Stability against breakup of charges (−1, −1, +4, −2) of masses (10, 10, 1.5, 1)

Four point charges move in continuous three-dimensional space, with H = Σ pᵢ²/2mᵢ + Σᵢ<ⱼ qᵢqⱼ/rᵢⱼ and ħ = 1. Particles 1 to 4 have charges −1, −1, +4, −2 and masses 10, 10, 1.5, 1. E is the bottom of the spectrum, at zero total momentum, with identical particles symmetric in space. Labels such as 13 name groups of particles. Is there a bound state, and by how much?

All bounds are rounded outwards (lower ones down, upper ones up). Percentages come from the printed numbers and, except the first trial function's, are rounded down.

By the HVZ theorem the continuum starts at the lowest breakup into two fragments. A trial energy proves binding only against lower bounds on those. A fragment with no attraction counts as 0, and a pair with attraction −g/r and ν = 1/mᵢ + 1/mⱼ has −g²/(2ν). Triples are bounded below by a verified local energy (Barta) or by their pairs. Upper bounds come from Gaussians or from their own breakups. Rounded outwards:
13, 23: g = 4, ν = 23/30, energy [−10.4348, −10.4347]
34: g = 8, ν = 5/3, energy −19.2
123: [−21.1070, −21.0796], at least 100% below its pair 13
134, 234: [−24.8632, −24.8192], at least 29% below its pair 34

The breakups, up to symmetry, are:
fragments | their charges | energy
134 + 2 | +1, −1 | [−24.8632, −24.8192]
123 + 4 | +2, −2 | [−21.1070, −21.0796]
12 + 34 | −2, +2 | −19.2
13 + 24 | +3, −3 | [−10.4348, −10.4347]
124 + 3 | −4, +4 | 0
The lowest is 134 + 2. If the lowest breakup has oppositely charged fragments, their 1/r tail binds them. Here every breakup is of that type. So the system is bound whatever a trial function gives.

A first trial function is exp(−Σ aᵢⱼrᵢⱼ²), with a₁₃ = a₂₃ = 3.9, a₃₄ = 4.7 and the rest zero. Its kinetic energy is (3/2)Σaν ≈ (3/2)(2 × 3.9 × 23/30 + 4.7 × 5/3) ≈ 20.72. Each ⟨1/r⟩ is √(8/(πΩ)), where Ω is the pair's resistance in a network of conductances aᵢⱼ: Ω₁₂ = 0.5128, Ω₁₃ = Ω₂₃ = 0.2564, Ω₁₄ = Ω₂₄ = 0.4692, Ω₃₄ = 0.2128. The potential energy is 2.228 − 8 × 3.151 + 4 × 2.330 − 8 × 3.459 ≈ −41.33. The total, about −20.61, is 17% short of −24.8632.

Sums of such Gaussians, symmetrized and with every aᵢⱼ locally optimized as a random search adds terms, under a growing cap on their widths, give in ball arithmetic the upper bounds U. Margins are relative, and rounded down.
Gaussians | U | margin below −24.8632 | below −24.8192 (no proof) | seconds
1 | −24.83 | −0.134% | 0.0435% | 0.03
3 | −28.32 | 13.9% | 14.1% | 0.1
8 | −29.19 | 17.4% | 17.6% | 0.4
20 | −29.3945 | 18.2% | 18.4% | 1.7
60 | −29.4250 | 18.3% | 18.5% | 4.3
200 | −29.4269 | 18.3% | 18.5% | 17

U first passes −24.8632 with three Gaussians. The system is bound, by at least 4.56. A separate splitting of H into triples gives E ≥ −30.520, so the binding energy is at most 5.71.

In the last trial state (⟨1/r⟩ is rounded so as to raise the energy, and ⟨r⟩ is uncertified):
pairs | qᵢqⱼ | ⟨1/r⟩ | ⟨r⟩ | ⟨r⟩ of the pair alone
12 | +1 | 4.3343 | 0.299 | –
13, 23 | −4 | 5.4126 | 0.273 | 0.288
14, 24 | +2 | 2.9261 | 0.456 | –
34 | −8 | 3.9489 | 0.391 | 0.313